The best shape of cluster for the spinless t–V model on the stacked square-octagon lattice at n = 3/8

Spinless fermions move on an infinite three-dimensional lattice with sites A, B, C and D in each cell. Each cell's bonds, with the far end's cell offset in brackets, are of three types:
  α (in squares): A–B, A–D, B–C, C–D, with t = 1, V = 2
  β (between squares): A–C(1,0,0), B–D(0,1,0), with t = 0.5, V = 1
  γ (between layers): A–A(0,0,1), B–B(0,0,1), C–C(0,0,1), D–D(0,0,1), with t = 1, V = 2
Each site has five bonds.

  H = Σ_bonds [−t T_ij + V n_i n_j],

with T_ij = c†_i c_j + h.c. and n_i = c†_i c_i. There are n = 3/8 fermions per site, or 3/2 per cell, and e is the ground-state energy per site.

Which of these clusters of eight sites gives the highest lower bound on e? Sites are named by position, so B100 is site B of cell (1,0,0).
  (a) A011 B101 A110 A111 C111 D111 D112 C211
  (b) A000 A001 B001 D001 B002 D002 B003 D011
  (c) A001 B001 C001 D010 A011 C011 D011 D012
  (d) A001 B001 C001 B002 D010 D011 A012 D012
  (e) A001 B001 D010 A011 B011 C011 D011 D012
  (f) A000 A001 B001 D001 A002 B002 B003 C101
  (g) A000 B000 C000 D000 A001 C001 D001 D010
  (h) A000 B000 C000 D000 A001 B001 C001 D011
  (i) A000 B000 C000 D000 A001 B001 C001 D010

Bounds are rounded outwards (lower ones down, upper ones up). Gaps come from the printed numbers.

Averaging a ground state over the lattice's symmetries keeps its energy and gives equivalent terms equal means. All sites are equivalent. So if a cluster operator h has the same total coefficient, for each type of term, as one cell of H − μ Σ n_i, then 4e − 1.5μ = ⟨h⟩, which is at least the lowest level λ of h over all sectors of particle number. Each bound has its own best μ, and a cluster's means refer to a mixture of the lowest states of h with the right density. A cell has four α bonds, two β bonds and four γ bonds, so with the sites numbered as listed, equal weights are:
cluster | bonds | shape | weight of a bond (α, β, γ) | of a site
(a) | α 46 56, β 15 26 48, γ 34 67 | tree | 2, 2/3, 2 | 1/2
(b) | α 23 24, β 38, γ 12 35 46 57 | tree | 2, 2, 1 | 1/2
(c) | α 12 23 57 67, β 27, γ 47 78 | tree | 1, 2, 2 | 1/2
(d) | α 12 23 78, β 26 48, γ 24 56 68 | 4-ring, four dangling sites | 4/3, 1, 4/3 | 1/2
(e) | α 12 45 47 56 67, β 27, γ 37 78 | 4-ring, four dangling sites | 4/5, 2, 2 | 1/2
(f) | α 23 24 56, β 28, γ 12 25 36 67 | 4-ring, four dangling sites | 4/3, 2, 1 | 1/2
(g) | α 12 14 23 34 57 67, β 28, γ 15 36 47 | three 4-rings, one dangling site | 2/3, 2, 4/3 | 1/2
(h) | α 12 14 23 34 56 67, β 68, γ 15 26 37 | three 4-rings, one dangling site | 2/3, 2, 4/3 | 1/2
(i) | α 12 14 23 34 56 67, β 28, γ 15 26 37 | three 4-rings, one dangling site | 2/3, 2, 4/3 | 1/2

Upper bounds come from trial states. Uncorrelated sites, filled at random, have energy 81/128. A Hartree–Fock state in a doubled cell (densities that differ by up to 0.68 on equivalent sites) gives e ≤ −0.3642. Separate rods holding 4/5 of the bonds, in matrix-product states of bond dimension 50, give e ≤ −0.3368. Large domains of trial states with densities 1/4 and 1/2 give e ≤ −0.3730. A gap is the distance from a lower bound to −0.3730, relative to the energy 81/128 + 0.3730 ≈ 1.0058 gained over the uncorrelated sites.

Each bound is at its best μ. N lists the particle numbers in one optimal mixture, with uncertified probabilities.
cluster | equal weights | optimized weights | gap | N | seconds
(a) | −1.1069 | −0.9540 | 58% | 2 (0.303), 3 (0.395), 4 (0.301), others (0.001) | 0.4
(b) | −1.1071 | −0.9891 | 61% | 3 | 0.3
(c) | −0.9512 | −0.7892 | 41% | 2 (0.59), 3 (0.11), 5 (0.30) | 0.2
(d) | −1.1567 | −0.9649 | 59% | 2 (0.381), 3 (0.342), 4 (0.173), 5 (0.104) | 0.2
(e) | −1.0909 | −0.7545 | 38% | 2 (0.54), 3 (0.19), 5 (0.26), 6 (0.01) | 0.2
(f) | −0.8473 | −0.7333 | 36% | 2 (0.722), 3 (0.024), 5 (0.029), 6 (0.222), others (0.003) | 0.4
(g) | −1.0314 | −0.9685 | 59% | 3 | 0.2
(h) | −1.0064 | −0.8236 | 45% | 3 | 0.2
(i) | −0.9905 | −0.8199 | 44% | 2 (0.043), 3 (0.914), 4 (0.043) | 0.2

Cluster (f) is best either way. More bonds do not settle it: (g) has 10, against 8 in (f). Reweighting helps (e) most, by 0.3364.

The weights of (b), at μ = 0.73, round to
  h = −2.69 T_23 − 1.31 T_24 − T_38 − 1.53 T_12 − 1.95 T_35 − 0.31 T_46 − 0.21 T_57 + 4.87 n_2 n_3 + 3.13 n_2 n_4 + 2 n_3 n_8 + 2.32 n_1 n_2 + 2.71 n_3 n_5 + 1.23 n_4 n_6 + 1.74 n_5 n_7 − 0.15 n_1 − 0.47 n_2 − 0.34 n_3 − 0.75 n_4 − 0.23 n_5 − 0.13 n_6 − 0.22 n_7 − 0.63 n_8.
With 0, 1, 2, … fermions the lowest levels are about 0.00, −4.24, −5.045, −5.051, −5.046, −3.96, −2.56, 2.36, 15.08. The proved minimum gives e ≥ [−5.0514 + 0.73 × 1.5]/4 = −0.9891.

The weights of (e), at μ = 1.14, round to
  h = −0.07 T_12 − 0.63(T_45 + T_56)/2 − 3.3(T_47 + T_67)/2 − T_27 − 4(T_37 + T_78)/2 − 0.01 n_1 n_2 + 1.47(n_4 n_5 + n_5 n_6)/2 + 6.54(n_4 n_7 + n_6 n_7)/2 + 2 n_2 n_7 + 8(n_3 n_7 + n_7 n_8)/2 + 0.01 n_1 − 0.65 n_2 − 0.94(n_3 + n_8)/2 − 1.96(n_4 + n_6)/2 + 0.05 n_5 − 1.07 n_7.
The levels are about 0.00, −4.694, −4.730, −4.725, −4.66, −4.727, −4.717, −3.11, 13.44. The proved minimum gives e ≥ [−4.7299 + 1.14 × 1.5]/4 ≥ −0.7550. A separate certificate, not shown, has less rounded coefficients, and its own minimum over all particle numbers gives −0.7545.

For (f), at μ = 1.11, h is the sum over rows of the coefficient times the average of the operators.
operators | equal share | mean at equal shares (uncertified) | optimized coefficient, rounded
T_ij on α bonds, total −4:
  T_23 | 1/3 | 0.28 | −1.79
  T_24 | 1/3 | 0.53 | −1.66
  T_56 | 1/3 | 0.59 | −0.55
T_ij on γ bonds, total −4:
  T_12 | 1/4 | 0.38 | −1.66
  T_25 | 1/4 | 0.18 | −1.79
  T_36 | 1/4 | 0.40 | −0.55
  T_67 | 1/4 | 0.65 | 0
n_i n_j on α bonds, total 8:
  n_2 n_3 | 1/3 | 0.01 | 4.9
  n_2 n_4 | 1/3 | 0.03 | 1.66
  n_5 n_6 | 1/3 | 0.01 | 1.44
n_i n_j on γ bonds, total 8:
  n_1 n_2 | 1/4 | 0.06 | 1.66
  n_2 n_5 | 1/4 | 0.04 | 4.9
  n_3 n_6 | 1/4 | 0.02 | 1.44
  n_6 n_7 | 1/4 | 0.004 | 0
n_i, total −4.44:
  n_1 | 1/8 | 0.54 | −0.45
  n_2 | 1/8 | 0.30 | −1.25
  n_3 | 1/8 | 0.14 | −0.83
  n_4 | 1/8 | 0.55 | −0.46
  n_5 | 1/8 | 0.20 | −0.83
  n_6 | 1/8 | 0.50 | 0.14
  n_7 | 1/8 | 0.23 | 0
  n_8 | 1/8 | 0.54 | −0.76
The terms that leave no choice add −T_28 + 2 n_2 n_8.
The levels are about 0.00, −4.600, −4.600, −4.598, −4.599, −4.599, −4.597, −1.46, 13.56. The proved minimum gives e ≥ [−4.5997 + 1.11 × 1.5]/4 ≥ −0.7337. A separate certificate with less rounded coefficients gives −0.7333. Equal weights let ⟨T_67⟩ exceed ⟨T_25⟩ by 0.47, and the optimum brings both to about 0.41. Site 7 ends up unused.

The gap 0.3603 of (f) splits among the terms of H by the difference of their uncertified means:
term | coefficient per site | mean in the bound | in the best trial state | part of the gap
T_ij on α bonds | −1 | 0.405 | 0.248 | 0.157
T_ij on β bonds | −0.25 | 0.279 | 0.116 | 0.041
T_ij on γ bonds | −1 | 0.405 | 0.294 | 0.111
n_i n_j on α bonds | 2 | 0.031 | 0.046 | 0.030
n_i n_j on β bonds | 0.5 | 0.049 | 0.058 | 0.005
n_i n_j on γ bonds | 2 | 0.031 | 0.039 | 0.016

Two shapes can share H, each adding its own λ. Pairing (f) with (i) gives −0.7227, with (h) −0.7277 and with (g) −0.7279, and pairing it with (a), (b), (c), (d) or (e) gains nothing at this precision.

Result: −0.7227 ≤ e ≤ −0.3730, a gap of 35%. The lower bound comes from pairing (f) with (i), by a separate certificate that is not shown.

With V tripled, the optimized bounds become (a) −0.7725, (b) −0.7846, (c) −0.7012, (d) −0.8163, (e) −0.6333, (f) −0.5844, (g) −0.6963, (h) −0.5700 and (i) −0.5566, so now (i) is best.